Stacking of close-packed layers, with J₁, J₂, J₃, J₅, K and L

An infinite stack of close-packed layers has each layer in position A, B or C, unlike the one below. Let σᵢ = +1 if the step to layer i is A→B, B→C or C→A, and −1 otherwise. The energy is the sum over i of w = −J₁σᵢ₋₁σᵢ − J₂σᵢ₋₂σᵢ − J₃σᵢ₋₃σᵢ − J₅σᵢ₋₅σᵢ − Kσᵢ₋₃σᵢ₋₂σᵢ₋₁σᵢ − Lσᵢ₋₄σᵢ₋₃σᵢ₋₁σᵢ. Bound the least energy per layer, E₀, over all sequences, for (J₁, J₂, J₃, J₅, K, L) = (−2, 1, −2, 1, −1, −1), (7, −6, 7, −6, 1, −2) and (2, 4, 2, −1, −3, −4).

Call a layer h if its two neighbours have the same position, and c otherwise. Then σ changes sign exactly at the h layers, so the letters fix every term. A sequence is a walk v → v′ on 16 states, the last four symbols, and w(x) is the cost of appending x. For any function u, u(v′) − u(v) telescopes, so E₀ ≥ min [w + u(v′) − u(v)] over all steps. Any cycle's mean cost is an upper bound, and the best u reaches the minimum mean cycle.

For (−2, 1, −2, 1, −1, −1), no step is cheaper than appending h to hccc, so E₀ ≥ −2 + 1 − 2 − 1 − 1 − 1 = −6. Howard's policy iteration chooses one step p from each state, at first the cheapest. It keeps the best cycle, reroutes the states that miss it, and solves u(v) = w − (cycle mean) + u(v′) along p. The next round takes the steps of least w + u(v′). The table gives each round's p, after rerouting, and its u.

v | w(c) | w(h) | p₁ | u₁ | p₂ | u₂ | p₃ | u₃ | p₄ | u₄
cccc | 4 | −4 | h | −8 | h | −8 | h | −12/7 | h | −12/7
ccch | 4 | −4 | h | −6 | h | −6 | h | 0 | h | 0
cchc | 0 | 0 | c | −4 | c | −4 | c | 18/7 | c | 18/7
cchh | 4 | −4 | h | −4 | h | −4 | h | 12/7 | h | 12/7
chcc | 4 | −4 | h | −6 | h | −6 | h | 2/7 | h | 2/7
chch | 0 | 0 | c | −4 | c | −4 | c | 20/7 | h | 2
chhc | −4 | 4 | c | −6 | c | −8 | c | −8/7 | c | −8/7
chhh | 4 | −4 | h | −2 | h | −2 | h | 24/7 | h | 24/7
hccc | 6 | −6 | h | −10 | h | −10 | h | −26/7 | h | −26/7
hcch | 2 | −2 | h | −4 | h | −4 | h | 2 | h | 2
hchc | −2 | 2 | c | −6 | c | −6 | c | 4/7 | c | 4/7
hchh | 6 | −6 | h | −6 | h | −6 | h | −2/7 | h | −2/7
hhcc | 2 | −2 | h | −4 | c | −6 | c | 4/7 | c | 4/7
hhch | 2 | −2 | h | −6 | h | −6 | h | 0 | h | 0
hhhc | −2 | 2 | c | −4 | c | −6 | c | 6/7 | c | 6/7
hhhh | 2 | −2 | h | 0 | h | 0 | c | 36/7 | c | 36/7

Gaps are relative to the full range of the energy per layer, from the minimum to the maximum mean cycle, 44/7.
Round 1: repeating (h) = 2H gives E₀ ≤ −2. The worst step, hhcc → hccc, gives E₀ ≥ 2 − 10 + 4 = −4, a gap of 32%.
Round 2: repeating (h) = 2H gives E₀ ≤ −2. The worst step, hhhh → hhhc, gives E₀ ≥ 2 − 6 = −4, a gap of 32%.
Round 3: repeating (hhhccch) = 7H gives E₀ ≤ −16/7. The worst step, chch → hchh, gives E₀ ≥ −2/7 − 20/7 = −22/7, a gap of 14%.
Round 4: repeating (hhhccch) = 7H gives E₀ ≤ −16/7. Take u = u₄. Then no excess Δ = w + u(v′) − u(v) + 16/7 is negative:

v | u | Δ(c) | Δ(h)
cccc | −12/7 | 44/7 | 0
ccch | 0 | 62/7 | 0
cchc | 18/7 | 0 | 12/7
cchh | 12/7 | 24/7 | 0
chcc | 2/7 | 16/7 | 0
chch | 2 | 6/7 | 0
chhc | −8/7 | 0 | 52/7
chhh | 24/7 | 26/7 | 0
hccc | −26/7 | 72/7 | 0
hcch | 2 | 34/7 | 0
hchc | 4/7 | 0 | 40/7
hchh | −2/7 | 52/7 | 0
hhcc | 4/7 | 0 | 12/7
hhch | 0 | 34/7 | 0
hhhc | 6/7 | 0 | 24/7
hhhh | 36/7 | 0 | 2/7

Δ vanishes along hhhh → hhhc → hhcc → hccc → ccch → cchh → chhh → hhhh, which repeats (ccchhhh), the polytype 7H with layers ABCABAB, so E₀ = (J₁ − 3J₂ + J₃ − 3J₅ + K + 5L)/7 = −16/7. No other cycle ties. A cheapest fault, …(ccchhhh) h (ccchhhh)…, pays 2/7 on hhhh → hhhh. Now vary J₃ alone. As E₀ is concave, certificates at the crossings and limits (not shown) prove the whole table.

a ground state | E₀ | range
(h) = 2H | J₃ | J₃ ≤ −7/3
(ccchhhh) = 7H | (J₃ − 14)/7 | −7/3 ≤ J₃ ≤ 0
(ccchh) = 5H | (−10 − J₃)/5 | 0 ≤ J₃ ≤ 5/3
(chhh) = 8H | (−3 − J₃)/2 | 5/3 ≤ J₃ ≤ 13/3
(chh) = 9R | (2 − 3J₃)/3 | J₃ ≥ 13/3

For (7, −6, 7, −6, 1, −2), no step is cheaper than appending c to chhh, so E₀ ≥ −7 − 6 − 7 − 6 + 1 − 2 = −27.

v | w(c) | w(h) | p₁ | u₁ | p₂ | u₂
cccc | −1 | 1 | h | 14 | h | 118/5
ccch | −11 | 11 | c | 4 | c | 52/5
cchc | 3 | −3 | h | 6 | h | 46/5
cchh | −11 | 11 | c | −16 | c | −16/5
chcc | −17 | 17 | c | 2 | c | 18
chch | −3 | 3 | c | 0 | h | 0
chhc | 11 | −11 | h | −14 | h | −22/5
chhh | −27 | 27 | c | −20 | c | −36/5
hccc | −13 | 13 | c | 10 | c | 114/5
hcch | 1 | −1 | h | −8 | h | 8
hchc | 15 | −15 | h | −6 | h | −14/5
hchh | −23 | 23 | c | −28 | c | −76/5
hhcc | −5 | 5 | h | 6 | h | 126/5
hhch | −15 | 15 | c | −12 | c | −28/5
hhhc | −1 | 1 | h | −2 | h | 38/5
hhhh | −15 | 15 | c | −8 | c | 24/5

Gaps are relative to the full range, 136/5.
Round 1: repeating (ch) = 4H gives E₀ ≤ −9. The worst step, chch → hchh, gives E₀ ≥ 3 − 28 = −25, a gap of 59%.
Round 2: repeating (hchch) = 10H gives E₀ ≤ −61/5. Take u = u₂. Then no excess Δ = w + u(v′) − u(v) + 61/5 is negative:

v | u | Δ(c) | Δ(h)
cccc | 118/5 | 56/5 | 0
ccch | 52/5 | 0 | 48/5
cchc | 46/5 | 24 | 0
cchh | −16/5 | 0 | 96/5
chcc | 18 | 0 | 96/5
chch | 0 | 32/5 | 0
chhc | −22/5 | 264/5 | 0
chhh | −36/5 | 0 | 256/5
hccc | 114/5 | 0 | 64/5
hcch | 8 | 72/5 | 0
hchc | −14/5 | 48 | 0
hchh | −76/5 | 0 | 216/5
hhcc | 126/5 | 24/5 | 0
hhch | −28/5 | 0 | 88/5
hhhc | 38/5 | 144/5 | 0
hhhh | 24/5 | 0 | 136/5

Δ vanishes along hchh → chhc → hhch → hchc → chch → hchh, which repeats (chchh), the polytype 10H with layers ABCBABACAB, so E₀ = (J₁ + 3J₂ − 3J₃ + 5J₅ − K − L)/5 = −61/5. No other cycle ties. A cheapest fault, …(chchh) chchchh (chchh)…, pays 32/5 on chch → hchc. Now vary J₃ alone.

a ground state | E₀ | range
(cch) = 6H | J₃ | J₃ ≤ −13
(ccch) = 8H | (J₃ − 13)/2 | −13 ≤ J₃ ≤ −23/3
(cccch) = 10H | (J₃ − 44)/5 | −23/3 ≤ J₃ ≤ −1
(ch) = 4H | −9 | −1 ≤ J₃ ≤ 5/3
(chchh) = 10H | (−40 − 3J₃)/5 | 5/3 ≤ J₃ ≤ 65/3
(chh) = 9R | (2 − 3J₃)/3 | J₃ ≥ 65/3

For (2, 4, 2, −1, −3, −4), no step is cheaper than appending h to hcch, so E₀ ≥ 2 − 4 − 2 − 1 − 3 − 4 = −12.

v | w(c) | w(h) | p₁ | u₁ | p₂ | u₂ | p₃ | u₃ | p₄ | u₄
cccc | 0 | 0 | c | 0 | h | 2/5 | h | 19/3 | h | 19/3
ccch | 10 | −10 | h | −42 | h | −24/5 | h | 0 | h | 0
cchc | −4 | 4 | c | −16 | h | 62/5 | c | 7 | c | 7
cchh | 2 | −2 | h | −32 | h | 0 | h | 11/3 | h | 11/3
chcc | −10 | 10 | c | −12 | h | 42/5 | c | 14/3 | c | 14/3
chch | 4 | −4 | h | −24 | h | 16/5 | h | 8 | h | 8
chhc | −10 | 10 | c | −20 | c | 8/5 | c | 3 | c | 3
chhh | −8 | 8 | c | −30 | c | −16/5 | c | −2/3 | c | −2/3
hccc | −2 | 2 | c | −2 | h | 12/5 | h | 25/3 | h | 25/3
hcch | 12 | −12 | h | −44 | h | −34/5 | h | −2 | h | −2
hchc | −2 | 2 | c | −14 | h | 52/5 | h | 49/3 | c | 9
hchh | 0 | 0 | c | −20 | h | 2 | h | 17/3 | h | 17/3
hhcc | −8 | 8 | c | −10 | h | 32/5 | c | 20/3 | c | 20/3
hhch | 2 | −2 | h | −22 | h | 26/5 | h | 10 | h | 10
hhhc | −12 | 12 | c | −22 | c | −2/5 | c | 1 | c | 1
hhhh | −6 | 6 | c | −28 | c | −6/5 | c | 4/3 | c | 4/3

Gaps are relative to the full range, 37/3.
Round 1: repeating (c) = 3C gives E₀ ≤ 0. The worst step, cccc → ccch, gives E₀ ≥ −42, a gap of 341%.
Round 2: repeating (hcchh) = 10H gives E₀ ≤ −26/5. The worst step, chcc → hccc, gives E₀ ≥ −10 + 12/5 − 42/5 = −16, a gap of 88%.
Round 3: repeating (hhccch) = 12H gives E₀ ≤ −19/3. The worst step, hchc → chcc, gives E₀ ≥ −2 + 14/3 − 49/3 = −41/3, a gap of 59%.
Round 4: repeating (hhccch) = 12H gives E₀ ≤ −19/3. Take u = u₄. Then no excess Δ = w + u(v′) − u(v) + 19/3 is negative:

v | u | Δ(c) | Δ(h)
cccc | 19/3 | 19/3 | 0
ccch | 0 | 70/3 | 0
cchc | 7 | 0 | 34/3
cchh | 11/3 | 23/3 | 0
chcc | 14/3 | 0 | 29/3
chch | 8 | 34/3 | 0
chhc | 3 | 0 | 70/3
chhh | −2/3 | 0 | 49/3
hccc | 25/3 | 7/3 | 0
hcch | −2 | 82/3 | 0
hchc | 9 | 0 | 22/3
hchh | 17/3 | 11/3 | 0
hhcc | 20/3 | 0 | 17/3
hhch | 10 | 22/3 | 0
hhhc | 1 | 0 | 82/3
hhhh | 4/3 | 0 | 37/3

Δ vanishes along chhh → hhhc → hhcc → hccc → ccch → cchh → chhh, which repeats (ccchhh), the polytype 12H with layers ABCABABACBAB, so E₀ = (K + 3L − J₂)/3 = −19/3. No other cycle ties. A cheapest fault, …(ccchhh) cccchhh (ccchhh)…, pays 7/3 on hccc → cccc. Now vary J₃ alone.

a ground state | E₀ | range
(h) = 2H | 4 + J₃ | J₃ ≤ −12
(cchhh) = 10H | (J₃ − 28)/5 | −12 ≤ J₃ ≤ −11/3
(ccchhh) = 12H | −19/3 | −11/3 ≤ J₃ ≤ 13/3
(cccchhh) = 14H | (−40 − J₃)/7 | 13/3 ≤ J₃ ≤ 9
(c) = 3C | 2 − J₃ | J₃ ≥ 9